Lehmann's bounds on three ¹A₁ levels of He₂H³⁺ (isosceles triangle with apex angle 90°, R = 1.25 bohr)

Two electrons move in the continuum around fixed nuclei: He(1) and He(2) are each a distance R from H, at an angle of 90°, where R = 1.25. In atomic units Ĥ = h₁ + h₂ + 1/r₁₂, with h = −∇²/2 − 2/r_He(1) − 1/r_H − 2/r_He(2). Energies omit the nuclear repulsion, 2·2/1.25 + 4/1.7678 ≈ 5.463. The point group is C2v, with He(1) at (0, 0.88, −0.18), H at (0, 0, 0.71) and He(2) at (0, −0.88, −0.18). In the sector ¹A₁ (totally symmetric), the levels are E₀ ≤ E₁ ≤ …, with each multiplet counted once. Enclose the lowest few together.

Energy bounds are rounded outwards (lower ones and ρ down, upper ones up), and certified gaps are rounded up. Heights above E₀ and their percentages come from the printed bounds.

The states of h below −0.62 are counted by the eigenvalues above 1 of its Birman–Schwinger kernel. Expanding that in 1950 Sturmians, with a bound on the rest, shows that eigenvalue number 30 is at most 0.959, so there are only 29: 12×a₁ + 7×b₂ + 7×b₁ + 3×a₂. Gaussian orbitals |i⟩ approximate those, and 6×a₁ + 3×b₂ + a₂ + 2×b₁ more allow for correlation. Bounds on their residuals prove h ≥ Σ eᵢ|i⟩⟨i| − 0.62(1 − P), where P projects on all 41. These are the main ones used below, with their radius about the centre of charge, their mean inverse distance from each kind of centre (which shows where they sit) and their e:

orbital | √⟨r²⟩ | ⟨1/r_He(1)⟩ | ⟨1/r_H⟩ | e
1a₁ | 1.01 | 1.26 | 1.04 | −4.315
1b₂ | 1.21 | 1.41 | 0.78 | −3.568
2a₁ | 1.42 | 0.78 | 1.26 | −2.459
3a₁ | 2.1 | 0.67 | 0.65 | −1.741
4a₁ | 2.2 | 0.64 | 0.51 | −1.659
5a₁ | 2.6 | 0.45 | 0.50 | −1.240
6a₁ | 3.2 | 0.39 | 0.49 | −1.152

Without repulsion a configuration has its bare energy, the sum of its e. A state with an electron outside P is only known to lie above −4.315 − 0.62 = −4.935, a ceiling on every bound from these orbitals. Bazley's projection restores part of the repulsion: by Cauchy–Schwarz, 1/r₁₂ is at least the operator that is (Q r₁₂ Q)⁻¹ on a set Q of configurations and 0 elsewhere, so that replacement lowers every level.

Alone in Q, a configuration is lifted by 1/⟨r₁₂⟩, which is less than its true ⟨1/r₁₂⟩, while the others stay at their bare energies. The lowest few are:

sector | configuration | bare | ⟨r₁₂⟩ | bare + 1/⟨r₁₂⟩ | ⟨1/r₁₂⟩
¹A₁ | (1a₁)² | −4.315 − 4.315 = −8.630 | 1.306 | −7.86 | 1.01
¹A₁ | (1b₂)² | −3.568 − 3.568 = −7.136 | 1.508 | −6.47 | 0.990
¹A₁ | 1a₁ 2a₁ | −4.315 − 2.459 = −6.774 | 1.479 | −6.10 | 0.899
¹A₁ | 1a₁ 3a₁ | −4.315 − 1.741 = −6.056 | 2.055 | −5.57 | 0.708
¹A₁ | 1a₁ 4a₁ | −4.315 − 1.659 = −5.974 | 2.201 | −5.52 | 0.602
¹A₁ | 1a₁ 5a₁ | −4.315 − 1.240 = −5.555 | 2.574 | −5.17 | 0.468
¹A₁ | 1a₁ 6a₁ | −4.315 − 1.152 = −5.467 | 3.169 | −5.15 | 0.414

That projection supplies a ρ ≤ Eₙ. Take the lowest n Ritz functions ψ of K correlated Gaussians, with upper bounds λ and residuals r = (Ĥ − λ)ψ. If their matrix of (Ĥ − x)(Ĥ − ρ) has k negative eigenvalues, then at least k levels lie between x and ρ, so Eₙ₋ₖ > x. That is Lehmann's bound. Even with half its kinetic energy, h is certified to stay above −6.4. So with T the electrons' kinetic energy and any s > 0, Ĥ + c ≥ (T + s)/2 for c = 12.8 + s/2. Dividing the product by Ĥ + c gives a weighted bound, in which (ρ + c)μ takes the place of ‖r‖² when x is near λ, for a certified μ ≥ 2⟨r|(T + s)⁻¹|r⟩. For comparison, "one by one" estimates the gap from applying that to single functions from the top down, each taking as its ρ the better of the result for the level above and Bazley's bound on it.

¹A₁ has 18·19/2 (a₁⊗a₁) + 10·11/2 (b₂⊗b₂) + 9·10/2 (b₁⊗b₁) + 4·5/2 (a₂⊗a₂) = 281 configurations. With Q made from the lowest orbitals:

orbitals | size of Q | E₀ ≥ | E₁ ≥ | E₂ ≥ | E₃ ≥
1 | 1 | −7.865 | −7.136 | −6.774 | −6.056
2 | 2 | −7.834 | −6.774 | −6.387 | −6.056
3 | 4 | −7.827 | −6.396 | −6.059 | −6.056
4 | 5 | −7.824 | −6.395 | −6.059 | −6.056
6 | 12 | −7.806 | −6.377 | −6.056 | −5.572
9 | 18 | −7.804 | −6.362 | −6.045 | −5.564
13 | 34 | −7.801 | −6.360 | −6.026 | −5.562
29 | 140 | −7.794 | −6.350 | −6.016 | −5.547
35 | 202 | −7.775 | −6.328 | −6.002 | −5.527
41 | 281 | −7.759 | −6.294 | −5.968 | −5.518

Take n = 3, ρ = −5.518, s = 2 and c = 13.8. In brackets is each Ritz value's gap to its weighted lower bound, with both rounded outwards:

K | λ₀ | λ₁ | λ₂ | seconds
12 | −7.693 (0.281) | −6.199 (1.446) | −5.869 (1.355) | 0.2
24 | −7.718 (0.071) | −6.235 (0.322) | −5.908 (0.572) | 0.5
48 | −7.724 (0.016) | −6.244 (0.057) | −5.921 (0.146) | 1.5
96 | −7.7255 (0.0027) | −6.2458 (0.0097) | −5.924 (0.023) | 4.8
192 | −7.72579 (0.00035) | −6.2461 (0.0014) | −5.9250 (0.0043) | 18
384 | −7.725820 (0.000051) | −6.24616 (0.00023) | −5.92516 (0.00063) | 76

At K = 384, the certified gaps compare with the estimates from the matrix's diagonal alone:

level | ‖r‖²/(ρ − λ) | unweighted gap | μ(ρ + c)/(ρ − λ) | weighted gap | one by one
E₀ | 0.143/2.207820 ≈ 0.065 | 0.065 | 1.33×10⁻⁵·8.282/2.207820 ≈ 5.0×10⁻⁵ | 0.000051 | 6.8×10⁻⁵
E₁ | 0.201/0.72816 ≈ 0.28 | 0.29 | 1.98×10⁻⁵·8.282/0.72816 ≈ 0.00023 | 0.00023 | 0.00049
E₂ | 0.145/0.40716 ≈ 0.36 | 0.35 | 3.04×10⁻⁵·8.282/0.40716 ≈ 0.00062 | 0.00063 | 0.00062

level | leading configurations (uncertified) | best enclosure | height above E₀
E₀ | (1a₁)² 95% | [−7.725871, −7.725820] | —
E₁ | (1b₂)² 77%, 1a₁ 2a₁ 14% | [−6.24639, −6.24616] | [1.479430, 1.479711] (±0.0095%)
E₂ | 1a₁ 2a₁ 79%, (1b₂)² 11% | [−5.92579, −5.92516] | [1.800030, 1.800711] (±0.019%)